Spin conditions in density-matrix bounds: GeF⁻, (4e, 4o)

The bond length is set to 1.85 Å. H is the Coulomb Hamiltonian of 4 electrons in the 4 natural orbitals of a CASSCF/def2-TZVP solution, averaged equally over ³A₂ and ¹A₂, with 19 inner orbitals (10 a₁, 1 a₂, 4 b₁, 4 b₂) kept full. This finite model is defined by its integrals in double precision, and its lower bounds say nothing about the continuum.

Orbitals (C2v labels; main atomic weights; outer means beyond the valence shells):
1 (a₁): σ; F 2p 77%, Ge 4p 14%
2 (b₁), 3 (b₂): Ge 4pπ
4 (a₁): partly outer σ

The determinant Φ with occupations |2110⟩ and unpaired spins up lies at −2174.8648 hartree. E is H's lowest triplet eigenvalue, in millihartree (mEh) from there, and −E will be called the correlation energy. How much does each way of imposing the spin tighten the lower bound, and can the bounds order the triplet and the singlet of this H?

Energy bounds are rounded outwards (lower ones down, upper ones up). The gaps and percentages that follow come from the printed numbers, and are rounded up where marked ≤.

⟨H⟩ is linear in the one- and two-electron density matrices (the moments), so its minimum under conditions that every state obeys is a lower bound, here certified in interval arithmetic. The minimizing moments are called the optimum. With annihilators a, occupations n = a†a and their total N, ⟨B†B⟩ ≥ 0 for any linear combination B of monomials aa (D), a†a† (Q) or a†a (G). For aaa (T1) or a†aa (T2), the three-electron terms cancel in ⟨B†B + BB†⟩ ≥ 0. T2′ is ⟨B†B + CC†⟩ ≥ 0, where C is of type a†aa and B adds single annihilators to it.

Full CI (5 ³A₂ functions) gives a state Ψ with the leading weights |2110⟩ 0.992, |0112⟩ 0.0077 and occupations 1.985, 1.000, 1.000, 0.015. Ψ proves E ≤ −18.825 and is numerically exact, so a lower bound's gap to that is its own slack. The lowest singlet (¹A₂, led by |2110⟩ 0.992, |0112⟩ 0.0077) is at most 15.990 and the lowest quintet (⁵A₂, led by |1111⟩ 1.00) is at most 941.2.

With only ⟨X(N − 4)⟩ = 0, for X = 1 or a†a, every spin is admitted. ⟨X(S_z − 1)⟩ = 0 admits every S ≥ 1. ⟨S²⟩ = 2 on spin-averaged moments admits mixtures, such as 2/3 singlet and 1/3 quintet (2/3×0 + 1/3×6 = 2). Those trial states give 2/3×15.990 + 1/3×941.2 ≈ 324.4, which is above E, so this mixture does no harm. One can also fix ⟨S²⟩ together with any S_z of the triplet. In the top component, S_z = 1, which is Ψ's and has 3 ↑ and 1 ↓ electrons, ⟨S₋S₊⟩ = 2 − 1×2 = 0, so ⟨XS₊⟩ = 0 as well.

Lower bounds on E, with gaps over the correlation energy:
imposed | moments | DQG | DQG+T1 | DQG+T1+T2′ | seconds | ⟨S²⟩ at DQG
no spin | 35 | −18.944 (0.63%) | −18.830 (0.027%) | −18.826 (≤ 0.0054%) | 0.06/0.09/0.2 | 2.03
S², averaged | 35 | −18.869 (0.23%) | −18.826 (≤ 0.0054%) | −18.826 (≤ 0.0054%) | 0.08/0.08/0.1 | 2.00
S_z = 1 alone | 70 | −18.826 (≤ 0.0054%) | −18.826 (≤ 0.0054%) | −18.826 (≤ 0.0054%) | 0.1/0.1/0.3 | 2.00
S², S_z = 0 | 70 | −18.840 (0.080%) | −18.826 (≤ 0.0054%) | −18.826 (≤ 0.0054%) | 0.1/0.2/0.3 | 2.00
S², S_z = 1, S₊ | 70 | −18.826 (≤ 0.0054%) | −18.826 (≤ 0.0054%) | −18.826 (≤ 0.0054%) | 0.1/0.1/0.3 | 2.00

The top component closes 98% of the averaged DQG gap.

With averaged moments, the DQG optimum violates T1, for example on orbitals 1 [σ], 2 [Ge 4pπ] and 4 [partly outer σ]. For B = a₄↓a₂↑a₁↑ (braces are anticommutators), {B†, B} = n₁↑n₂↑n₄↓ + (1−n₁↑)(1−n₂↑)(1−n₄↓) = 1 − n₁↑ − n₂↑ − n₄↓ + n₁↑n₂↑ + n₁↑n₄↓ + n₂↑n₄↓ has the rounded mean 0.0000 in the averaged Ψ, but −0.0019 in that optimum.

The singlet is bounded with averaged moments and ⟨S²⟩ = 0. With the top component's bounds and the two trial energies, that encloses its height above the triplet.
conditions | singlet ≥ | at least | at most
DQG | 15.989 | 15.989 − (−18.825) = 34.814 | 15.990 − (−18.826) = 34.816
DQG+T1 | 15.989 | 15.989 − (−18.825) = 34.814 | 15.990 − (−18.826) = 34.816
DQG+T1+T2′ | 15.989 | 15.989 − (−18.825) = 34.814 | 15.990 − (−18.826) = 34.816
DQG proves that the triplet is the lower of the two in these orbitals, and the last rung pins the splitting to a width of 0.002, or 0.0057% of the trial energies' difference.